Electron capture from hydrogen (n = 1) into Mg¹¹⁺ (n = 8)

An electron in ℝ³ has H = −½Δ − 12/r_A − 1/r_B in atomic units, with A and B fixed R apart. In ξ = (r_A+r_B)/R and η = (r_B−r_A)/R, the level 8kσ of MgH¹²⁺ has axial angular momentum m = 0, no node in ξ and 7 nodes in η, and 9lσ has one more in η (the names are those of the united atom). How close do their energies E come for 13 ≤ R ≤ 20?

Bounds are rounded outwards (lower ones down, upper ones up). Percentages and the tables' bounds on the gap come from the printed numbers.

A's n = 8 parabolic state with n₁ = 0, n₂ = 7 has E ≈ −9/8 − 1/R − 7/R² − 154/(3R³), and B's n = 1 state with n₂ = 0 has E ≈ −1/2 − 12/R. To order 1/R these uncertified curves meet at 11/(5/8) = 17.6, and with all their terms at 16.6. Their combinations have 7 + 0 = 7 or 8 nodes in η.

With E = −2p²/R², 2r_Ar_B(H−E) is the sum of X = −∂(ξ²−1)∂ + p²(ξ²−1) − 13Rξ on ξ > 1 and Y = −∂(1−η²)∂ + p²(1−η²) − 11Rη on |η| < 1. Both levels use X's lowest eigenvalue α, with Y's eighth or ninth β. Those never coincide, so 8kσ and 9lσ can't cross. As α + β grows with p and vanishes at a level, the level is above a trial energy exactly when α + β > 0 there. On Laguerre and Legendre series, X and Y are diagonal plus a sum of squares. Dropping the squares beyond a cut gives exact floors under α and β, and zeroing the coefficients beyond it gives ceilings.
At R = 16.5 and p = 12.95, 8kσ has α ≤ −197.2 and β ≤ 196.9, so α + β ≤ −0.3, and 9lσ has α ≥ −197.3 and β ≥ 197.4, so α + β ≥ 0.1. In Y, 167.7(1−η²) − 181.5η crests at η = −0.54 with the value 216.8, 20.0 above 8kσ's β ≈ 196.8, so the electron has to tunnel from B to A.

At 16.5, cuts at N Laguerre and L Legendre terms give:
N | L | 8kσ | 9lσ | apart by at least | time
2 | 14 | [−5.94, −1.20] | [−4.08, −0.99] | overlap | 9 ms
2 | 16 | [−2.91, −1.23] | [−2.01, −1.09] | overlap | 9 ms
2 | 18 | [−1.62, −1.23] | [−1.35, −1.16] | overlap | 10 ms
2 | 20 | [−1.34, −1.23] | [−1.32, −1.21] | overlap | 10 ms
3 | 23 | [−1.2392, −1.2372] | [−1.2300, −1.2282] | 0.0072 | 10 ms
4 | 26 | [−1.23752, −1.23750] | [−1.22851, −1.22848] | 0.00899 | 10 ms

From 13 to 20 the two trade places. The last column has each one's probability (uncertified) of being on B's side of the crest in Y's potential.
R | 8kσ | 9lσ | gap ≤ | on B
13 | [−1.44, −1.43] | [−1.29, −1.28] | 0.16 | 0.92, 0.10
16 | [−1.258, −1.257] | [−1.239, −1.238] | 0.020 | 0.87, 0.12
16.3 | [−1.245, −1.244] | [−1.234, −1.233] | 0.012 | 0.71, 0.28
16.5 | [−1.237508, −1.237507] | [−1.228491, −1.228490] | 0.00902 | 0.40, 0.59
16.7 | [−1.233, −1.232] | [−1.222, −1.221] | 0.012 | 0.14, 0.86
17 | [−1.229, −1.228] | [−1.210, −1.209] | 0.020 | 0.03, 0.97
20 | [−1.21, −1.20] | [−1.11, −1.10] | 0.11 | <0.01, >0.99

A table says nothing between its rows, but the product RE falls as R grows, by the virial theorem. So on a stretch [x, y] the gap is at least (y × 9lσ's floor at y − x × 8kσ's ceiling at x)/y. For instance,
on [18.6, 20], (18.6×1.212 − 20×1.103)/20 ≥ 0.0241;
on [17.77, 18.6], (17.77×1.22 − 18.6×1.149)/18.6 ≥ 0.0165;
on [17.28, 17.77], (17.28×1.225 − 17.77×1.179)/17.77 ≥ 0.0122;
on [16.539, 16.611], (16.539×1.2364 − 16.611×1.225)/16.611 ≥ 0.00604;
on [16.472, 16.539], (16.472×1.2383 − 16.539×1.2274)/16.539 ≥ 0.00588;
on [16.399, 16.472], (16.399×1.2407 − 16.472×1.2293)/16.472 ≥ 0.00590;
on [13.4, 14.8], (13.4×1.408 − 14.8×1.257)/14.8 ≥ 0.0178;
on [13, 13.4], (13×1.43 − 13.4×1.29)/13.4 ≥ 0.0973.
17 stretches prove a gap of at least 0.00500, 34 stretches (0.6 s) prove 0.00830, and 75 stretches (1.2 s) prove 0.00890. So the least gap is in [0.00890, 0.00902], which fixes it to 1.3%; its top end is 1.8% of hydrogen's n = 1 binding energy.

The slopes of the two series differ by 11/R² − 14/R³ − 154/R⁴ = 0.0352 at R = 16.5. With that, Landau–Zener theory (no bound) gives even odds of capture in one passage at the radial speed π(0.00902)²/(2 ln 2 × 0.0352) = 0.0052.